5 to 105 fermions held together by a power-law potential

N identical fermions move in the three-dimensional continuum at zero total momentum, with H = Σpᵢ²/2m + Σv(rᵢⱼ) over all pairs and v(r) = −1/√r. Units are ħ = m = 1. They have three spin states. Bound the bottom E of the spectrum when these hold 2 + 2 + 1, 4 + 4 + 4, 9 + 9 + 9 or 35 + 35 + 35 particles.

Bounds are rounded outwards (lower ones down, upper ones up), with each boson energy in the summary rounded up. Gaps come from the printed numbers.

Pairs. At zero total momentum H is the sum over pairs of ap² + v with a = 2/N (Hall–Post), so an even pair is above that operator's lowest even level, and an odd pair above its lowest odd one (0 if there is none). Even pairs outnumber odd ones by at most Σ(column − row) over the Young diagram whose columns are the spin populations.
Stars. H is also half the sum, over each choice of a central particle, of the others moving independently around it in ap² + v with a = 1/(N − 1) (Lévy-Leblond). They must fill its levels by Pauli's rule. Let Fₙ be the sum of the lowest n states; labels such as 1p count the levels within a partial wave. A spin state with n particles then contributes [(N − n)Fₙ + nFₙ₋₁]/2.
Upper bounds come from determinants of oscillator orbitals, the lowest being exp(−r²/2s), filled in the order x, y, z, xx, xy, xz, yy, …. With Q quanta, their internal kinetic energy is (Q + (3/2)(N − 1))/2s, and their potential energy is a sum of Talmi integrals Iₖ, the means of v in the densities r²ᵏ exp(−r²/2s). As v is concave in r², any tangent α + λr² lies above it, and that solvable problem bounds E from the same side (envelope theory).

N = 2 + 2 + 1. At a = 2/5 the even and odd levels are at least −0.5946 and −0.3890. The diagram gives 2, so at least 4 of the 10 pairs are odd, and E ≥ 6 × (−0.5946) + 4 × (−0.3890) ≥ −5.124. At a = 1/4 the lowest states are at or above −0.6954 (1s) and −0.4550 (1p ×3), so E ≥ 3 F₂ + 4 F₁ = 3 × (−1.1504) + 4 × (−0.6954) ≥ −6.233. The determinant has Q = 2 and ⟨H⟩ = 4/s + (23/4)I₀ + (7/2)I₁ + (3/4)I₂. At s = 2.55, I₀, I₁, … ≈ −0.6806, −0.5672, −0.5104, so ⟨H⟩ ≈ 1.569 − 6.281 and E ≤ −4.712. The tangent at r = 3.45 has α ≈ −0.6730 and λ ≈ 0.01131, so E ≤ 10α + 8√(10λ) ≤ −4.039.

N = 4 + 4 + 4. At a = 1/6 the even and odd levels are at least −0.7960 and −0.5209. The diagram gives −6, so at least 36 of the 66 pairs are odd, and E ≥ 30 × (−0.7960) + 36 × (−0.5209) ≥ −42.64. At a = 1/11 the lowest states are at or above −0.9742 (1s) and −0.6375 (1p ×3), so E ≥ 12 F₄ + 6 F₃ = 12 × (−2.8867) + 6 × (−2.2492) ≥ −48.14. The determinant has Q = 9 and ⟨H⟩ = 12.75/s + (93/4)I₀ + (63/2)I₁ + (45/4)I₂. At s = 1.03, I₀, I₁, … ≈ −0.8537, −0.7114, −0.6403, so ⟨H⟩ ≈ 12.38 − 49.46 and E ≤ −37.08. The tangent at r = 2.34 has α ≈ −0.81715 and λ ≈ 0.029847, so E ≤ 66α + 25.5√(24λ) ≤ −32.34.

N = 9 + 9 + 9. At a = 2/27 the even and odd levels are at least −1.044 and −0.683. The diagram gives −81, so at least 216 of the 351 pairs are odd, and E ≥ 135 × (−1.044) + 216 × (−0.683) ≥ −288.5. At a = 1/26 the lowest states are at or above −1.298 (1s), −0.850 (1p ×3), −0.780 (2s) and −0.657 (1d ×5), so E ≥ 27 F₉ + 13.5 F₈ = 27 × (−7.256) + 13.5 × (−6.599) ≥ −285.0. The determinant has Q = 39 and ⟨H⟩ = 39/s + (309/4)I₀ + (633/4)I₁ + (39/4)I₂ + (297/4)I₃ + (63/2)I₄. At s = 0.538, I₀, I₁, … ≈ −1.0042, −0.83684, −0.75315, −0.69936, −0.66050, so ⟨H⟩ ≈ 72.49 − 290.08 and E ≤ −217.5. The tangent at r = 1.93 has α ≈ −0.8998 and λ ≈ 0.04831, so E ≤ 351α + 78√(54λ) ≤ −189.8.

N = 35 + 35 + 35. At a = 2/105 the even and odd levels are at least −1.641 and −1.074. The diagram gives −1680, so at least 3570 of the 5460 pairs are odd, and E ≥ 1890 × (−1.641) + 3570 × (−1.074) ≥ −6936. At a = 1/104 the lowest states are at or above −2.060 (1s), −1.348 (1p ×3), −1.238 (2s), −1.042 (1d ×5), −0.987 (2p ×3), −0.930 (3s), −0.866 (1f ×7), −0.832 (2d ×5), −0.797 (3p ×3), −0.761 (4s) and −0.749 (1g ×9), so E ≥ 105 F₃₅ + 52.5 F₃₄ = 105 × (−33.562) + 52.5 × (−32.813) ≥ −5247. The determinant has Q = 315 and ⟨H⟩ ≈ 235.5/s − 3491.74/s^(1/4). At s = 0.174, ⟨H⟩ ≈ 1353.45 − 5406.36 and E ≤ −4052. The tangent at r = 1.35 has α ≈ −1.0758 and λ ≈ 0.11806, so E ≤ 5460α + 471√(210λ) ≤ −3528.

Summary. The first bound puts every pair in the even level. The gap is between the best lower bound and the upper one, relative to the size of the lower bound.
N | no Pauli rule | parity | stars | upper bound | gap
2 + 2 + 1 | −5.946 | −5.124 | −6.233 | −4.712 | 8.0% (parity)
4 + 4 + 4 | −52.54 | −42.64 | −48.14 | −37.08 | 13% (parity)
9 + 9 + 9 | −366.5 | −288.5 | −285.0 | −217.5 | 24% (stars)
35 + 35 + 35 | −8960 | −6936 | −5247 | −4052 | 23% (stars)
Subtracting the energy of a Gaussian state of as many bosons proves that antisymmetry costs at least −5.124 + 5.772 = 0.648 for N = 5, −42.64 + 51.00 = 8.36 for N = 12, −285.0 + 355.4 = 70.4 for N = 27 and −5247 + 8695 = 3448 for N = 105.